Weighted cluster bounds for the two-orbital Kanamori model on the square lattice at n = 7/6

Spin-½ electrons move on an infinite two-dimensional lattice. Each site i also has a second orbital, labelled i′. The bond vectors, in the lattice basis, are (1,0), (0,1). Each site has four bonds.

  H = Σ_bonds [−t T_ij − t′ T_i′j′] + Σ_sites [U d_i + U₂ d_i′ + U′ n_i n_i′ − J_H(2 S_i·S_i′ + (1/2) n_i n_i′ − P_ii′)],

with T_ij = Σ_σ (c†_iσ c_jσ + h.c.), n_i = n_i↑ + n_i↓, d_i = n_i↑ n_i↓, S_i the spin at i and P_ij = c†_i↑ c†_i↓ c_j↓ c_j↑ + h.c. Here t = 1, t′ = 0.5, U = 8, U₂ = 8, U′ = 4 and J_H = 2. There are n = 7/6 electrons per site, and e is the ground-state energy per site. How well do clusters of 2 to 4 sites bound e from below?

Bounds are rounded outwards (lower ones down, upper ones up), and levels are rounded down unless marked “about”. Unless stated otherwise, gaps and percentages come from the printed numbers.

Single bonds. Sharing each site's terms equally among its bonds writes H as a sum of two-site operators h.
  2 per cell: h = −T_12 − 0.5 T_1′2′ + 2(d_1 + d_1′ + d_2 + d_2′) + 0.75(n_1 n_1′ + n_2 n_2′) − (S_1·S_1′ + S_2·S_2′) + 0.5(P_11′ + P_22′). With N = 0 to 8 electrons the lowest levels are 0, −1, 0.25 − 0.25√37 ≥ −1.2707, −1.0838, −0.3399, 2.4162, 7.25 − 0.25√37 ≥ 5.7293, 9.5 and 14.
A bond holds N = 7/3 on average, and the cheapest mixture has N = 2 and 3, with weights 2/3 and 1/3, so e ≥ 2 × [2/3 × (−1.2707) + 1/3 × (−1.0838)] = −2.4168.

Upper bounds come from trial states. Uncorrelated sites, filled at random so as to minimize just the on-site terms, have energy 1/3. A Hartree–Fock state in a doubled cell (local spins up to 0.35 per orbital, a net spin of 0.58 per site, orbital occupations that differ by up to 0.12 on equivalent sites) gives e ≤ −0.5204. Separate strips holding 3/4 of the bonds, in matrix-product states of bond dimension 120, give e ≤ −0.5644. A gap is the distance from a lower bound to −0.5644, relative to the energy 1/3 + 0.5644 ≈ 0.8977 gained over the uncorrelated sites.

Anderson's clusters. Averaging a ground state over the lattice's symmetries keeps its energy and gives equivalent terms equal means. So if a cluster operator h has the same total coefficient, for each type of term, as one cell of H − μ Σ (n_i + n_i′), then e − (7/6)μ = ⟨h⟩, which is at least the lowest level λ of h over all sectors of particle number and Sᶻ. Each bound has its own best μ, and a cluster's means refer to a mixture of the lowest states of h with the right density. The table gives the lower bound on e when each total is shared equally, and when the shares are optimized. Sites are named by position, so 10 is the site at (1,0).
row | sites | shape | bonds | largest sector | equal weights | optimized | gap | seconds
(a) | 00 01 10 | path | 2 | 400 | −2.1792 | −2.0841 | 169% | 0.3
(b) | 00 01 10 11 | 4-ring | 4 | 4900 | −1.5706 | −1.5706 | 112% | 2
(c) | 00 01 02 11 | star | 3 | 4900 | −1.8440 | −1.6594 | 122% | 8

Number the sites as listed, from 1. Row (a) has bonds 12 13. In its certificate, at μ = 0.99, h is the sum over rows of the coefficient times the average of the operators.
operators | equal share | mean at equal shares (uncertified) | optimized coefficient, rounded
d_i, total 8:
  d_1 | 1/3 | 0.10 | 4.86
  d_2, d_3 | 2/3 | 0.03 | 3.14
d_i′, total 8:
  d_1′ | 1/3 | 0.02 | 4.16
  d_2′, d_3′ | 2/3 | 0.01 | 3.84
n_i n_i′, total 3:
  n_1 n_1′ | 1/3 | 0.34 | 1.71
  n_2 n_2′, n_3 n_3′ | 2/3 | 0.25 | 1.29
S_i·S_i′, total −4:
  S_1·S_1′ | 1/3 | 0.03 | −2.36
  S_2·S_2′, S_3·S_3′ | 2/3 | 0.04 | −1.64
P_ii′, total 2:
  P_11′ | 1/3 | −0.02 | 0.99
  P_22′, P_33′ | 2/3 | −0.01 | 1.01
n_i, total −0.99:
  n_1 | 1/3 | 0.78 | −0.57
  n_2, n_3 | 2/3 | 0.61 | −0.42
n_i′, total −0.99:
  n_1′ | 1/3 | 0.51 | −0.62
  n_2′, n_3′ | 2/3 | 0.50 | −0.37
The terms that leave no choice add −2(T_12 + T_13)/2 − (T_1′2′ + T_1′3′)/2.
With 0, 1, 2, … electrons the lowest levels are about 0.00, −1.82, −2.78, −3.239, −3.239, −2.57, −1.78, 0.27, 2.89, 6.14, 9.87, 15.96, 24.04. The proved minimum gives e ≥ −3.2393 + 0.99 × 7/6 = −2.0843. A separate certificate, not shown, has less rounded coefficients, and its own minimum over all particle numbers gives −2.0841. Equal weights let ⟨n_1⟩ exceed ⟨n_2⟩ by 0.17, and the optimum brings both to about 0.67.

Reweighting (a) gains 0.0951, or 5.9% of its gap at equal weights. By the unrounded bounds of separate runs, reweighting only d_i with d_i′ gives 73% of that gain, only n_i with n_i′ gives 29%, only n_i n_i′ gives 9%, only S_i·S_i′ gives 3% and only P_ii′ gives 2%. Reweighting all but d_i with d_i′ gives 50%, all but n_i with n_i′ gives 95%, all but n_i n_i′ gives 87%, all but S_i·S_i′ gives 88% and all but P_ii′ gives 99%.

The gap 1.5197 of (a) splits among the terms of H by the difference of their uncertified means:
term | coefficient per site | mean in the bound | in the best trial state | part of the gap
T_ij | −2 | 1.1808 | 0.4438 | 1.474
T_i′j′ | −1 | 0.8410 | 0.3713 | 0.470
d_i | 8 | 0.0469 | 0.0101 | −0.294
d_i′ | 8 | 0.0105 | 0.0050 | −0.044
n_i n_i′ | 3 | 0.2782 | 0.2659 | −0.037
S_i·S_i′ | −4 | 0.0377 | 0.0540 | −0.065
P_ii′ | 2 | −0.0121 | −0.0043 | 0.016

Result: −1.5706 ≤ e ≤ −0.5644, a gap of 112%. The lower bound comes from row (b), by a separate certificate that is not shown. The best mean-field energy found, −0.5204, is too high by 0.0440 to 1.0502.